The best order of 5 unequal ions in a linear harmonic trap

5 classical particles move on the x axis: 2 of kind A (charge q = 1, trap energy 0.5x²), 1 of kind B (charge q = 2, trap energy x² − 0.4x) and 2 of kind C (charge q = 3, trap energy 1.5x² − 0.6x). A pair at distance r adds qq′/r. Find the order in the ground state, and enclose its energy E₀.

Bounds, including the cost of other orders, are rounded outwards (lower ones down, upper ones up), and the closest rival's energy down and its slack up. Percentages come from the printed bounds.

In a fixed order each pair energy is convex in x′ − x, so it lies above its tangent at trial positions, a constant force qq′/r². The particles then decouple. With G the net force on one from the others and the linear term, minimizing kx²/2 − Gx, where k = q, gives E ≥ E_trial − Σ (kx − G)²/(2k) for that whole order. Take AACCB at −2.5, −1.6, −0.5, 0.9, 2.3. For each later particle, a row gives the distance, the pair energy and the force on that particle.
A₁ | 0.9, 1.111, 1.235 | 2, 1.5, 0.75 | 3.4, 0.882, 0.26 | 4.8, 0.417, 0.087
A₂ | 1.1, 2.727, 2.479 | 2.5, 1.2, 0.48 | 3.9, 0.513, 0.131
C₃ | 1.4, 6.429, 4.592 | 2.8, 2.143, 0.765
C₄ | 1.4, 4.286, 3.061
particle | G | kx | slack
A₁ | −2.332 | −2.5 | 0.014
A₂ | −1.855 | −1.6 | 0.033
C₃ | −1.528 | −1.5 | 0.00013
C₄ | 2.871 | 2.7 | 0.0049
B₅ | 4.444 | 4.6 | 0.0061
The rows' pair energies sum to 3.91 + 4.44 + 8.572 + 4.286, and the trap adds 10.125. The minimum for AACCB is therefore in [31.274, 31.333].

trial for AACCB | lower | upper | gap/E₀
equal spacing 1.2 from −2.7, matched to the equilibrium | 28.6 | 32.0 | 11%
equilibrium rounded to 0.1 | 31.274 | 31.333 | 0.19%
equilibrium rounded to 0.01 | 31.32498 | 31.32543 | 0.0014%
equilibrium rounded to 0.001 | 31.3253307 | 31.3253405 | 3.1×10⁻⁵%

The closest rival, AABCC, taken at −2.53, −1.69, −0.75, 0.48, 1.96, has the unbalanced forces 0.002, −0.019, 0.012, −0.015, 0.02, so it can't go below its energy less its slack, 31.619 − 0.001 = 31.618. Certifying all 30 orders at their equilibria, in interval arithmetic, took 0.07 s. The table has the lowest 14 and the highest two.
rank | order | spacings | E, at least
1 | AACCB | 0.86, 1.12, 1.41, 1.38 | 31.3253386
2 | AABCC | 0.84, 0.94, 1.23, 1.48 | 31.619
3 | AACBC | 0.85, 1.11, 1.23, 1.30 | 31.628
4 | ACACB | 1.28, 1.00, 1.02, 1.37 | 31.860
5 | ABACC | 1.08, 0.87, 1.01, 1.48 | 31.965
6 | ABCCA | 1.11, 1.27, 1.41, 1.22 | 32.053
7 | ACCAB | 1.30, 1.41, 1.01, 0.97 | 32.066
8 | ACCBA | 1.30, 1.42, 1.26, 1.04 | 32.082
9 | ABCAC | 1.10, 1.26, 0.99, 1.08 | 32.199
10 | ACBCA | 1.29, 1.24, 1.23, 1.22 | 32.200
11 | ACABC | 1.28, 0.99, 0.85, 1.28 | 32.204
12 | ACBAC | 1.29, 1.22, 0.84, 1.06 | 32.39
13 | BAACC | 0.90, 0.67, 0.99, 1.47 | 32.53
14 | BACCA | 0.94, 1.04, 1.41, 1.22 | 32.57
29 | CCBAA | 1.47, 1.20, 0.88, 0.81 | 33.40
30 | CBAAC | 1.25, 0.80, 0.64, 1.03 | 33.58
The first equilibrium's energy is at most 31.3253387. So 31.3253386 ≤ E₀ ≤ 31.3253387, and the ground state is AACCB. Any other order costs at least 0.29 more, about 0.93% of E₀.